Weighted clusters for the spin-1/2 XXZ model on the tetragonal lattice, J = (−0.5, 1), Δ = 1.5

Spins 1/2 sit on the infinite tetragonal lattice (square layers in a simple stack). Its 3D cell has one site (A), and A(1,0,0) is A shifted by (1,0,0) cells. Each cell's three bonds form two symmetry classes:
class 1, J₁ = −0.5: A–A(1,0,0), A–A(0,1,0) (in a layer, making sheets)
class 2, J₂ = 1: A–A(0,0,1) (between layers, making chains)
H = Σ J (SˣᵢSˣⱼ + SʸᵢSʸⱼ + Δ SᶻᵢSᶻⱼ) counts each bond once, with Δ = 1.5 and ħ = 1. Bound the ground-state energy per site, e.

Bounds are rounded outwards (lower ones down, upper ones up). Gaps and percentages come from the printed numbers.

Let t₁, t₂ be the means of ⟨SˣSˣ + SʸSʸ⟩ over each class and z₁, z₂ those of ⟨SᶻSᶻ⟩ over each class. Then e = −t₁ + t₂ − 1.5 z₁ + 1.5 z₂. One bond splits by its total Sᶻ, with levels −0.0625, 0.4375, −0.1875 in class 1; −0.875, 0.125, 0.375 in class 2. Term by term, e ≥ −2 × 0.1875 − 0.875 = −1.2500.

Any state bounds e from above. These repeat a unit along the given cell vectors, perhaps with commuting or disjoint gates on top, so that interval arithmetic can evaluate them on the infinite lattice.
optimized unit | repeated by | e ≤
two unentangled spins | (1,0,0) (0,1,0) (0,0,2) | −0.75 + 10⁻⁶
two spins with 6 commuting gates exp(−iθSᶻSᶻ), one a bond, in local axes | (1,0,0) (0,1,0) (0,0,2) | −0.8037
one 16-site cluster | (2,−1,2) (1,2,0) (1,−1,−2) | −0.8012
one 14-site cluster joined by one 4-site gate | (2,−1,−2) (1,2,0) (1,0,2) | −0.8047

For Anderson's cluster bound, spread one cell's total couplings, −1 for t₁, 1 for t₂, −1.5 for z₁ and 1.5 for z₂, over the matching terms in a cluster, to make an operator W. Averaged over its symmetry copies, ⟨W⟩ = e in the ground state, so e ≥ λ for its lowest eigenvalue λ. The weights can be tuned, and other terms added with weights that cancel over equivalent places, since neither changes that average. These are six of 43 clusters tried with tuned weights, each the best trade-off of bound and simplicity in its size range, except V, picked as a weaker contrast:
I, A with four of its six neighbours: A, A(0,0,1), A(0,0,−1), A(0,1,0), A(0,−1,0)
II, a class-1 bond with four of its ten neighbours: A, A(1,0,0), A(0,0,1), A(0,0,−1), A(1,0,1), A(1,0,−1)
III, a square with four of its 16 neighbours: A, A(1,0,0), A(1,0,1), A(0,0,1), A(0,0,−1), A(1,0,−1), A(0,0,2), A(1,0,2)
IV, a class-1 square with eight of its 16 neighbours: A, A(1,0,0), A(1,1,0), A(0,1,0), A(0,0,1), A(0,0,−1), A(1,0,1), A(1,0,−1), A(0,1,1), A(0,1,−1), A(1,1,1), A(1,1,−1)
V, a class-2 bond with its ten neighbours: A, A(0,0,1), A(0,0,−1), A(0,0,2), A(1,0,0), A(−1,0,0), A(0,1,0), A(0,−1,0), A(1,0,1), A(−1,0,1), A(0,1,1), A(0,−1,1)
VI, a class-1 bond with eight of its ten neighbours and four further sites: A, A(1,0,0), A(0,0,1), A(0,0,−1), A(1,0,1), A(1,0,−1), A(0,1,0), A(0,−1,0), A(1,1,0), A(1,−1,0), A(0,0,2), A(0,0,−2), A(1,0,2), A(1,0,−2)

The table has certified lower bounds on e, with the number of free weights in brackets. The gap is from a row's best bound to the best trial state's energy, relative to that energy's magnitude, 0.8047.
cluster | sites | bonds by class | equal weights | tuned weights | added pair terms | added four-site terms | gap | seconds
I | 5 | 2+2 | −0.8716 | none free | none free | none free | 8.3% | <0.1
II | 6 | 3+4 | −0.8564 | −0.8334 (2) | none free | −0.8334 (3) | 3.6% | 0.5
III | 8 | 4+6 | −0.8537 | −0.8278 (4) | −0.8278 (6) | −0.8278 (40) | 2.9% | 0.9
IV | 12 | 12+8 | −0.8466 | −0.8140 (2) | −0.8129 (4) | −0.8125 (49) | 0.97% | 4
V | 12 | 8+7 | −0.9017 | −0.8218 (4) | −0.8169 (6) | −0.8166 (35) | 1.5% | 5
VI | 14 | 11+8 | −0.8563 | −0.8113 (10) | −0.8106 (20) | not run | 0.73% | 12
On VI, tuned weights close 87% of the gap from −0.8563 and added pair terms 1.4%.

Number the sites of IV from 1 to 12. Each row's terms share its weight evenly.
for | terms | equal weight | mean in a ground state of that W | tuned weight
t₁ | 1–2, 1–4, 2–3, 3–4 | −1/3 | 0.024 | −1
t₁ | 5–7, 5–9, 6–8, 6–10, 7–11, 8–12, 9–11, 10–12 | −2/3 | 0.013 | 0
t₂ | 1–5, 1–6, 2–7, 2–8, 3–11, 3–12, 4–9, 4–10 | 1 | −0.187 | 1
z₁ | 1–2, 1–4, 2–3, 3–4 | −0.5 | 0.179 | −2.1
z₁ | 5–7, 5–9, 6–8, 6–10, 7–11, 8–12, 9–11, 10–12 | −1 | 0.212 | 0.6
z₂ | 1–5, 1–6, 2–7, 2–8, 3–11, 3–12, 4–9, 4–10 | 1.5 | −0.228 | 1.5
Equal weights let z₁ be 0.179 on 1–2 but 0.212 on the equivalent 5–7. Tuning gives these two terms the weights −0.53 and 0.075, and both means become 0.211 in a mixture of the tuned W's lowest states. For total Sᶻ = 0, 1, 2, 3, 4, W's lowest levels are −0.8121, −0.8137, −0.8142, −0.5487, −0.3809, and no other sector goes below the least of them. With these rounded weights, interval Cholesky factorization proves W ≥ −0.8142, so e ≥ −0.8142. The table's −0.8140 comes from a separate certificate, with the weights tuned to seven decimals.

That optimum still tells apart operators that the lattice makes equivalent. Added terms equalize the set below, the best of up to four tried, using one of the two further free weights.
added terms | mean beforehand | weight
Sᶻ₁Sᶻ₃, Sᶻ₂Sᶻ₄ | 0.209 | −0.352
Sᶻ₅Sᶻ₁₁, Sᶻ₆Sᶻ₁₂, Sᶻ₇Sᶻ₉, Sᶻ₈Sᶻ₁₀ | 0.221 | 0.352
The six earlier weights are now −1.064, 0.064, 1, −1.819, 0.319, 1.5. With this rounding, W ≥ −0.8131, so e ≥ −0.8131, a gain of 0.0011. The table's −0.8129 comes from a separate certificate, with all four free weights tuned to seven decimals.

The best lower bound is the table's entry for VI with added pair terms, whose certificate isn't printed. So −0.8106 ≤ e ≤ −0.8047, which is 0.0547 to 0.0606 below the unentangled state's −0.75. Quantum Monte Carlo on 1000 sites at temperature 1/40 gives an uncertified −0.8072 ± 0.0001, 58% of the way from the lower bound to the upper.
uncertified mean | optimum of cluster VI | best trial state | difference × coefficient in e
t₁ | 0.0123 | 0.0001 | 0.0122
t₂ | −0.1223 | −0.1078 | 0.0145
z₁ | 0.2182 | 0.2264 | −0.0123
z₂ | −0.2324 | −0.2381 | −0.0086
The last column adds up to 0.0058, which differs from cluster VI's gap of 0.0059 owing to rounding.

Retuning cluster IV, without added terms, at other values of Δ gives these bounds, beside its uncertified means:
Δ | e ≥ | t₁ | t₂ | z₁ | z₂
0 | −0.5722 | 0.28 | −0.29 | −0.05 | −0.05
0.5 | −0.5847 | 0.24 | −0.31 | −0.02 | −0.07
1 | −0.6315 | 0.13 | −0.29 | 0.07 | −0.14
2 | −1.0446 | 0.005 | −0.09 | 0.23 | −0.24
2.5 | −1.2848 | 0.002 | −0.07 | 0.24 | −0.24
3.5 | −1.7743 | 0.001 | −0.05 | 0.25 | −0.25
Used as a trial state at another Δ, the original ground state has energy e + (−z₁ + z₂)(Δ − 1.5), which can't be below that row's bound. Since e ≤ −0.8047, Δ = 2 gives −z₁ + z₂ ≥ (−1.0446 + 0.8047)/0.5 ≥ −0.480 and Δ = 1 gives −z₁ + z₂ ≤ (−0.6315 + 0.8047)/(−0.5) ≤ −0.346.